Raising a 2-RDM bound without knowing the answer: H₆⁻ as a trigonal prism with edges of 2.15 Å

H₆⁻, as a trigonal prism (4, 5, 6 above 1, 2, 3) with edges of 2.15 Å. We keep all 7 electrons, in 6 delocalized ROHF/cc-pVDZ orbitals of the doublet, named by their main parts. Filled in the mean field: 1 = s(H1) + s(H2) + s(H3) + s(H4) + s(H5) + s(H6), 2 = s(H1) + s(H2) + s(H3) − s(H4) − s(H5) − s(H6), 3 = s(H1) − s(H2) − s(H3) + s(H4) − s(H5) − s(H6). Half filled: 4 = s(H2) − s(H3) + s(H5) − s(H6). Empty: 5 = s(H2) − s(H3) − s(H5) + s(H6), 6 = s(H1) − s(H2) − s(H3) − s(H4) + s(H5) + s(H6).

H = Σ h_pq E_pq + ½ Σ (pq|rs)(E_pq E_rs − δ_qr E_ps), where E_pq = a_p†a_q + b_p†b_q, and a and b annihilate up and down electrons. Our bounds are for this finite model, defined by these rounded integrals, with h_pq = h_qp, (pq|rs) = (qp|rs) = (rs|pq) and all others zero. All energies are in millihartree.
h11 = −1704, h22 = −1574, h33 = −1528, h44 = −1535, h55 = −1475, h66 = −1476, h13 = −7, h26 = −13
(11|11) = 284, (11|22) = 276, (11|33) = 266, (11|44) = 276, (11|55) = 290, (11|66) = 279, (22|22) = 275, (22|33) = 252, (22|44) = 273, (22|55) = 293, (22|66) = 266, (33|33) = 304, (33|44) = 227, (33|55) = 234, (33|66) = 332, (44|44) = 302, (44|55) = 320, (44|66) = 229, (55|55) = 352, (55|66) = 239, (66|66) = 384
(12|12) = 81, (13|13) = 63, (14|14) = 72, (15|15) = 53, (16|16) = 46, (23|23) = 35, (24|24) = 49, (25|25) = 84, (26|26) = 59, (34|34) = 30, (35|35) = 24, (36|36) = 118, (45|45) = 111, (46|46) = 20, (56|56) = 36
(11|13) = −5, (11|26) = −5, (22|13) = −13, (22|26) = −13, (33|13) = 49, (33|26) = 46, (44|13) = −45, (44|26) = −43, (55|13) = −53, (55|26) = −54, (66|13) = 68, (66|26) = 68
(12|16) = −1, (12|23) = −11, (12|36) = 72, (12|45) = 84, (13|26) = 59, (14|25) = 75, (14|34) = −45, (14|56) = −48, (15|24) = 51, (15|35) = −35, (15|46) = −32, (16|23) = 39, (16|36) = 46, (16|45) = −30, (23|36) = 30, (23|45) = −35, (24|35) = −33, (24|46) = −30, (25|34) = −48, (25|56) = −54, (34|56) = 32, (35|46) = 22, (36|45) = 50

We want a good lower bound on the energy E of the lowest doublet, and will compare with a trial state only at the end. The variational 2-RDM (two-electron reduced density matrix) lower bound, or bootstrap, is a semidefinite program. Its unknowns are the one- and two-body moments (expectation values), and it minimizes ⟨H⟩ under conditions that the true state meets. The moments that it finds, the minimizer, need not be those of any state. They can be taken real, and averaged over spin rotations and the changes of orbitals' signs that leave H unchanged. For an open shell, averaging over rotations makes the program smaller but the bound weaker. We start with the sum rules ⟨N⟩ = 7, ⟨E_pq N⟩ = 7⟨E_pq⟩ and ⟨S²⟩ = ¾, and with ⟨O†O⟩ ≥ 0 for every O that removes two electrons (the P condition), adds two (Q) or moves one (G). At each step we try further conditions, going on to larger ones, up to a limit, if none gains much. We shortlist them by their results, and from that list keep the cheapest that gains at least half as much as the best.

For orbital 1, say, α1 = a1†a1, β1 = b1†b1, α1′ = 1 − α1, n1 = E11, m1 = 2 − n1, q1 = n1 − 1, S1 is its spin, and z1, s1 and d1 project on zero, single and double occupation. Numbers are computed in floating point unless they are called proved. Proved bounds are rounded outwards. Unproved energies and gains can be off by 1 in their last digit, as we round them so that they add up. Working uses the printed numbers, an expectation value given without working uses the unrounded moments, and a 0 may be a small number rounded.

Step 1. P, Q and G give −6287.095. We show a few of the moments, rounded, in units of 10⁻⁴.
moment | meaning | minimizer
m3 | holes in orbital 3 | 6092
q4 | excess electrons in orbital 4 | 3760
n6 | electrons in orbital 6 | 3595
m3n6 | holes in orbital 3 times electrons in orbital 6 | 5573
m2n6 | holes in orbital 2 times electrons in orbital 6 | 3946
m2n5 | holes in orbital 2 times electrons in orbital 5 | 3870
S1·S2 | spin correlation of orbital 1 and orbital 2 | −385
S3·S4 | spin correlation of orbital 3 and orbital 4 | 321
S1·S4 | spin correlation of orbital 1 and orbital 4 | −280
E52² | a pair from orbital 2 to orbital 5 | −4548
E62² | a pair from orbital 2 to orbital 6 | −4375
E63² | a pair from orbital 3 to orbital 6 | −4093

Erdahl's T1 condition is ⟨O†O + OO†⟩ ≥ 0 for any sum O of products of three annihilators. The three-body terms cancel. T2 is like T1, but for products of a creator followed by two annihilators. The negative eigenvalues of the whole T1 matrix, over spin orbitals, add up to −21612 in those units, with most weight on products of the orbitals 245 (14%), 236 (14%), 445 (7%) and 136 (6%). Those of T2 add up to −76066, led by 5†36 (5%), 6†45 (5%), 5†45 (3%) and 5†25 (3%).

To find the numbered tests, we scan thousands of simple inequalities at the minimizer, and pick a few that it breaks, favouring short ones with a large estimated gain.

(1) An odd number of electrons in orbitals 1 and 2 leaves a net spin. With Y = m1 + m2 + 2 m3 − 2 n6 − 1 and T = S1 + S2, Y + 2Tz is odd, so its square is at least 1, and averaging over rotations gives 3Y² + 4T² ≥ 3.
⟨Y²⟩ = ⟨1 − m1 − m2 + 8 n6 + 2 z1 + 2 z2 + 8 z3 + 8 d6 + 2 m1m2 + 4 m1m3 − 4 m1n6 + 4 m2m3 − 4 m2n6 − 8 m3n6⟩ = 10000 − 1323 − 3384 + 8(3595) + 2(340) + 2(1298) + 8(737) + 8(1601) + 2(1542) + 4(833) − 4(1953) + 4(1819) − 4(3946) − 8(5573) = 1545
⟨T²⟩ = ⟨¾ s1 + ¾ s2 + 2 S1·S2⟩ = ¾(644) + ¾(788) + 2(−385) = 304
⟨3Y² + 4T² − 3⟩ = 3(1545) + 4(304) − 30000 = −24149, which is impossible.

(2) X = m1 + m3 − n6, or 4 less the electrons in orbitals 1, 3 and 6, takes integer values, so X² ≥ X.
⟨X⟩ = ⟨m1 + m3 − n6⟩ = 1323 + 6092 − 3595 = 3820
⟨X²⟩ = ⟨m1 + m3 + n6 + 2 z1 + 2 z3 + 2 d6 + 2 m1m3 − 2 m1n6 − 2 m3n6⟩ = 1323 + 6092 + 3595 + 2(340) + 2(737) + 2(1601) + 2(833) − 2(1953) − 2(5573) = 2980
⟨½X(X − 1)⟩ = ½(2980) − ½(3820) = −420, which is impossible.

(3) The spin of orbital 3 can couple to orbital 6 only while that holds one electron, and S3·S6 is −¾ in a singlet and ¼ in a triplet. So S3·S6 ≤ ¼ s6.
⟨¼ s6 − S3·S6⟩ = ¼(392) − 229 = −131, which is impossible.

T2′ extends T2 by letting each of its two squares add its own single annihilators, on any of the same orbitals, to O. Braces limit O to some orbitals. Three sets in braces give the orbitals for each of O's three factors. We can ask that a few orbitals have a positive reduced density matrix, with only the electron numbers and spins that the other orbitals can complete. Its higher moments are new unknowns, shared with any other condition on those orbitals.
A condition's cost is its number of Lagrange multipliers: one for an equation or inequality, and r(r + 1)/2 for each spin block with r rows, which makes 2034 for P, Q and G. Its least eigenvalue is that of its matrix at the current minimizer, in the moments' units, with a row for each distinct product of operators. Its gain is the rise in the bound when we add it and solve again. A density matrix has a row for each allowed state. Higher moments are chosen to make the least eigenvalue as large as possible, even where kept conditions share them.
To search for good orbitals for a type of condition, we estimate the gains of many choices, solve with up to three of the most promising, and list the best. Other candidates may just take the orbitals of a numbered test. In all we solve with 16 conditions, and list 9.
condition | cost | least eigenvalue | gain
(1) alone | 1 | – | 1.373
(2) alone | 1 | – | 0.167
T2 on {5}†{6}{1,3} | 13 | −453 | 1.620
density matrix of {3,6} | 15 | −65 | 0.354
(2) for every choice of orbitals | 20 | – | 0.222
T1 on {2,3,6} | 37 | −586 | 1.451
T1 on {2}{3,4}{5,6} | 46 | −505 | 2.469
T2′ on {5}†{3}{5,6} | 58 | −277 | 0.356
density matrix of {3,5,6} | 104 | −39 | 2.028
We keep (1) alone, and the bound rises to −6285.722.

Step 2. From here on we mostly pick moments that have changed a lot, or that a test below depends on.
moment | meaning | last minimizer | minimizer
d5 | orbital 5 doubly occupied | 1678 | 1696
m2m3 | holes in orbital 2 times holes in orbital 3 | 1819 | 3141
m3q4 | holes in orbital 3 times excess electrons in orbital 4 | 2165 | 3820
E62 | an electron from orbital 2 to orbital 6 | 1344 | 1263
E43E56 | electrons from orbital 3 to orbital 4 and from orbital 6 to orbital 5 | −1085 | −1518

The negative eigenvalues of T1 add up to −18713, led by 236 (10%), 245 (9%), 346 (6%) and 256 (6%). Those of T2 add up to −76184, led by 5†36 (4%), 5†45 (3%), 6†45 (3%) and 6†46 (3%).

(4) This tests the amplitude for moving two electrons from orbitals 3 and 6 to orbitals 4 and 5 with the T1 operators u = a2b4a5, v = a2b3a6 and w = b2a3a6, writing (u,v) for ⟨u†v + vu†⟩.
(u,u) = ⟨α2β4α5 + α2′β4′α5′⟩ = ⟨¼ m2 + ¼ n5 − ¼ m2q4 − ¼ m2n5 + ¼ q4n5 − ⅓ S2·S4 + ⅓ S2·S5 − ⅓ S4·S5⟩ = ¼(3374) + ¼(3478) − ¼(1090) − ¼(4433) + ¼(−1048) − ⅓(124) + ⅓(17) − ⅓(−32) ≈ 45
(v,v) = ⟨α2β3α6 + α2′β3′α6′⟩ = ⟨½ n6 + ¼ m2m3 − ¼ m2n6 − ¼ m3n6 − ⅓ S2·S3 + ⅓ S2·S6 − ⅓ S3·S6⟩ = ½(3661) + ¼(3141) − ¼(4504) − ¼(5048) − ⅓(−126) + ⅓(−225) − ⅓(176) ≈ 136
(w,w) = ⟨β2α3α6 + β2′α3′α6′⟩ = ⟨½ n6 + ¼ m2m3 − ¼ m2n6 − ¼ m3n6 − ⅓ S2·S3 − ⅓ S2·S6 + ⅓ S3·S6⟩ = ½(3661) + ¼(3141) − ¼(4504) − ¼(5048) − ⅓(−126) − ⅓(−225) + ⅓(176) ≈ 403
(u,v) = ⟨a5†b4†b3a6⟩ = ⟨⅓ E43E56 + ⅙ E53E46⟩ = ⅓(−1518) + ⅙(821) ≈ −369
(u,w) = 0
(v,w) = ⟨−a2†b3†b2a3⟩ = ⟨⅔ S2·S3⟩ = ⅔(−126) = −84
For O = 6u + 5v + w, (O,O) = 36(45) + 25(136) + 403 + 60(−369) + 12(0) + 10(−84) = −17557, which is impossible.

(5) W = S5·S6 − S3·S5 vanishes unless orbital 5 has an unpaired electron. If only orbital 6 has one too, W ≥ −¾, and if only 3 has, W ≥ −¼. If both have, W is 0 in the quartet and ±½√3 in the doublets. So, rounding down, W ≥ −⅞ s5.
⟨⅞ s5 + S5·S6 − S3·S5⟩ = ⅞(86) + (−57) − 257 ≈ −239, which is impossible.

We solve with 15 conditions, and list 8.
condition | cost | least eigenvalue | gain
(5) alone | 1 | – | 0.160
(4) with any coefficients | 6 | −286 | 1.246
T1 on {2}{3,4}{5,6} | 46 | −314 | 1.751
T2 on {5}†{5,6}{1,3,4} | 99 | −447 | 2.087
density matrix of {2,4,6} | 104 | −45 | 1.024
density matrix of {3,5,6} | 104 | −31 | 0.936
T1 on {1,2,3,6} | 220 | −450 | 4.502
T1 on {5,6}{2,3,4,6}{2,3,4,6} | 451 | −764 | 6.744
We keep T1 on {1,2,3,6}, and the bound rises to −6281.220.

Step 3. The unit is now 10⁻³.
moment | meaning | last minimizer | minimizer
q4n6 | excess electrons in orbital 4 times electrons in orbital 6 | 84 | −28
S2·S3 | spin correlation of orbital 2 and orbital 3 | −13 | −46
S4·S6 | spin correlation of orbital 4 and orbital 6 | 20 | 39
S5·S6 | spin correlation of orbital 5 and orbital 6 | −6 | −27
E63E54 | electrons from orbital 3 to orbital 6 and from orbital 4 to orbital 5 | −199 | −277

The negative eigenvalues of T1 add up to −1454, led by 245 (9%), 346 (9%), 235 (9%) and 236 (8%). Those of T2 add up to −5283, led by 5†45 (4%), 5†36 (4%), 6†15 (3%) and 5†25 (3%).

(6) While orbital 4 holds one electron, the other orbitals have spin 0 or 1, to make ½ in all. Then S4·S = ½(S² + S4² − (S − S4)²) is ¾ or −¼. So S4·S ≤ ¾ s4.
⟨S4·S⟩ = ⟨¾ s4 + S1·S4 + S2·S4 + S3·S4 + S4·S5 + S4·S6⟩ = ¾(439) + (−24) + 25 + 29 + (−11) + 39 ≈ 387
⟨¾ s4 − S4·S⟩ = ¾(439) − 387 ≈ −58, which is impossible.

(7) W = 2 S5·S6 − S3·S5 vanishes unless orbital 5 has an unpaired electron. If only orbital 6 has one too, W ≥ −3/2, and if only 3 has, W ≥ −¼. If both have, W is ¼ in the quartet and −¼ ± ½√7 in the doublets. So, rounding down, W ≥ −(13/8) s5.
⟨(13/8) s5 + 2 S5·S6 − S3·S5⟩ = (13/8)(23) + 2(−27) − 27 ≈ −44, which is impossible.

Doublet or quartet limits O to that spin.
We solve with 15 conditions, and list 9.
condition | cost | least eigenvalue | gain
(6) alone | 1 | – | 0.472
(6) for every choice of orbitals | 6 | – | 0.475
density matrix of {3,5,6} | 104 | −2.9 | 0.920
(7) for every choice of orbitals | 120 | – | 0.455
quartet T2 on {5,6}†{1,3,5}{3,4,5,6} | 171 | −30 | 1.316
density matrices of {1,3,5}, {2,4,6}, {2,5,6} and {3,5,6} | 416 | −4.5 | 1.667
density matrix of {1,3,5,6} | 846 | −1.9 | 4.926
T1 on {2,3,4,5,6} | 875 | −64 | 5.614
T1 on {3,5}{2,4,5}{1,2,3,4,6} | 925 | −65 | 8.968
We keep the density matrix of {1,3,5,6}, and the bound rises to −6276.294.

Step 4.
moment | meaning | last minimizer | minimizer
s4 | orbital 4 singly occupied | 439 | 512
m3n6 | holes in orbital 3 times electrons in orbital 6 | 476 | 495
S2·S3 | spin correlation of orbital 2 and orbital 3 | −46 | −69
S3·S5 | spin correlation of orbital 3 and orbital 5 | 27 | −5
E52E56 | electrons from orbital 2 to orbital 5 and from orbital 6 to orbital 5 | −37 | −3

The negative eigenvalues of T2 add up to −4059, led by 5†45 (5%), 5†25 (3%), 6†46 (3%) and 5†35 (3%).

(8) An odd number of electrons in orbitals 1, 2, 3 and 6 leaves a net spin. With Y = m1 + m2 + m3 − n6 − 1 and T = S1 + S2 + S3 + S6, Y + 2Tz is odd, so 3Y² + 4T² ≥ 3.
⟨Y²⟩ = ⟨1 − m1 − m2 − m3 + 3 n6 + 2 z1 + 2 z2 + 2 z3 + 2 d6 + 2 m1m2 + 2 m1m3 − 2 m1n6 + 2 m2m3 − 2 m2n6 − 2 m3n6⟩ = 553
⟨T²⟩ = ⟨¾ s1 + ¾ s2 + ¾ s3 + ¾ s6 + 2 S1·S2 + 2 S1·S3 + 2 S1·S6 + 2 S2·S3 + 2 S2·S6 + 2 S3·S6⟩ = 269
⟨3Y² + 4T² − 3⟩ = 3(553) + 4(269) − 3000 = −265, which is impossible.

We solve with 15 conditions, and list 7.
condition | cost | least eigenvalue | gain
(8) alone | 1 | – | 0.201
density matrix of {2,4,6} | 104 | −3.5 | 0.297
T2 on {2,5,6}†{5}{1,3,4} | 216 | −32 | 1.213
T2′ on {5,6}†{5}{1,3,4} | 274 | −20 | 0.487
quartet T2 on {2,4,5,6}†{1,4,5}{3,4,5} | 300 | −26 | 0.766
density matrices of {1,2,3}, {2,4,6}, {2,5,6} and {4,5,6} | 416 | −3.5 | 0.876
density matrix of {1,2,3,6} | 846 | −0.81 | 7.525
We keep the density matrix of {1,2,3,6}, and the bound rises to −6268.769.

Step 5.
moment | meaning | last minimizer | minimizer
s4 | orbital 4 singly occupied | 512 | 422
m2n6 | holes in orbital 2 times electrons in orbital 6 | 335 | 371
S1·S2 | spin correlation of orbital 1 and orbital 2 | −56 | −34
E54² | a pair from orbital 4 to orbital 5 | −358 | −414
E43E56 | electrons from orbital 3 to orbital 4 and from orbital 6 to orbital 5 | −103 | −127

The negative eigenvalues of T1 add up to −1129, led by 346 (10%), 236 (9%), 246 (8%) and 245 (8%). Those of T2 add up to −3558, led by 5†45 (7%), 6†46 (4%), 6†25 (4%) and 5†25 (4%).

(9) This tests the amplitude for moving two electrons from orbitals 3 and 6 to orbitals 4 and 5 with the T1 operators u = a2a3b6, v = a2a4b5, w = a2b3a6 and x = a2b4a5.
(u,u) = ⟨α2α3β6 + α2′α3′β6′⟩ = ⟨½ n6 + ¼ m2m3 − ¼ m2n6 − ¼ m3n6 + ⅓ S2·S3 − ⅓ S2·S6 − ⅓ S3·S6⟩ = 34
(v,v) = ⟨α2α4β5 + α2′α4′β5′⟩ = ⟨¼ m2 + ¼ n5 − ¼ m2q4 − ¼ m2n5 + ¼ q4n5 + ⅓ S2·S4 − ⅓ S2·S5 − ⅓ S4·S5⟩ = 27
(w,w) = ⟨α2β3α6 + α2′β3′α6′⟩ = ⟨½ n6 + ¼ m2m3 − ¼ m2n6 − ¼ m3n6 − ⅓ S2·S3 + ⅓ S2·S6 − ⅓ S3·S6⟩ = 52
(x,x) = ⟨α2β4α5 + α2′β4′α5′⟩ = ⟨¼ m2 + ¼ n5 − ¼ m2q4 − ¼ m2n5 + ¼ q4n5 − ⅓ S2·S4 + ⅓ S2·S5 − ⅓ S4·S5⟩ = 31
(u,v) = ⟨a4†b5†b6a3⟩ = ⟨⅓ E43E56 + ⅙ E53E46⟩ = −38
(u,w) = ⟨−a3†b6†b3a6⟩ = ⟨⅔ S3·S6⟩ = 18
(u,x) = ⟨−a5†b4†b6a3⟩ = ⟨−⅙ E43E56 − ⅓ E53E46⟩ = 12
(v,w) = ⟨−a4†b5†b3a6⟩ = ⟨−⅙ E43E56 − ⅓ E53E46⟩ = 12
(v,x) = ⟨−a4†b5†b4a5⟩ = ⟨⅔ S4·S5⟩ = −8
(w,x) = ⟨a5†b4†b3a6⟩ = ⟨⅓ E43E56 + ⅙ E53E46⟩ = −38
For O = 3u + 3v − 2w − 2x, (O,O) = 9(34) + 9(27) + 4(52) + 4(31) + 18(−38) − 12(18) − 12(12) − 12(12) − 12(−8) + 8(−38) = −515, which is impossible.

We solve with 12 conditions, and list 6.
condition | cost | least eigenvalue | gain
T1 on {2}{3,4}{5,6} | 46 | −21 | 1.303
T2 on {2,5,6}†{3,4}{5,6} | 378 | −41 | 2.540
density matrices of {1,2,4}, {1,2,5}, {2,4,6} and {2,5,6} | 416 | −3.5 | 1.689
quartet T2 on {2,3,4,5,6}†{1,4,5,6}{2,4,5,6} | 1275 | −31 | 1.607
T2′ on {2,5,6}†{5,6}{1,3,4} | 1347 | −51 | 4.031
T1 on {2,3,5}{4,5,6}{1,2,3,4,5} | 1446 | −79 | 10.562
We keep T1 on {2,3,5}{4,5,6}{1,2,3,4,5}, and the bound rises to −6258.207.

We stop here, at our limit of five steps.

How much is still missing? The bound has risen by 28.888, while the sum of T2's negative eigenvalues, in units of 10⁻³, has gone from −7607 to −601. But that sum can't see what T2 itself misses, so a small one doesn't mean a small gap. To know, we need an upper bound.
A configuration lists the number of electrons in each orbital. The upper bound comes from a trial state, here the lowest doublet eigenvector, at −6228.981. Its main configurations, with their weights rounded down, are 222100 62.0%, 220102 6.5%, 112210 5.9%, 211210 5.1%, 212101 3.0%, 202120 2.5%. So the gap was 58.114 and is now 29.226, with 50% of it closed.

These five additions cost 3359. Leaving out each addition in turn would lose 0.000, 0.000, 2.661, 8.267 and 10.562. So T1 on {1,2,3,6}, for one, could now be dropped. For comparison, P, Q and G would leave 30.886 with all of T1 at a cost of 2695, or 15.395 with all of T2′ at a cost of 30201.

For the member of the multiplet with Sz = S, which S₊ annihilates, instead of the average over rotations, P, Q and G alone would cost 5772 and leave an energy gap of 45.141.

For the conditions that we kept, the Lagrange multipliers write H as a constant plus terms with nonnegative expectation values (a sum-of-squares certificate, too long to print). Rounding them and the trial state, checking in exact arithmetic and rounding the result outwards proves −6258.208 ≤ E ≤ −6228.980.
Evaluating the certificate in the trial state shows where the remaining gap is, rounded so as to add up: 3.318 in P, 2.317 in Q, 7.716 in G, 2.103 in the density matrix of {1,3,5,6}, 3.823 in the density matrix of {1,2,3,6} and 9.949 in T1 on {2,3,5}{4,5,6}{1,2,3,4,5}. The other conditions have under 0.001 each.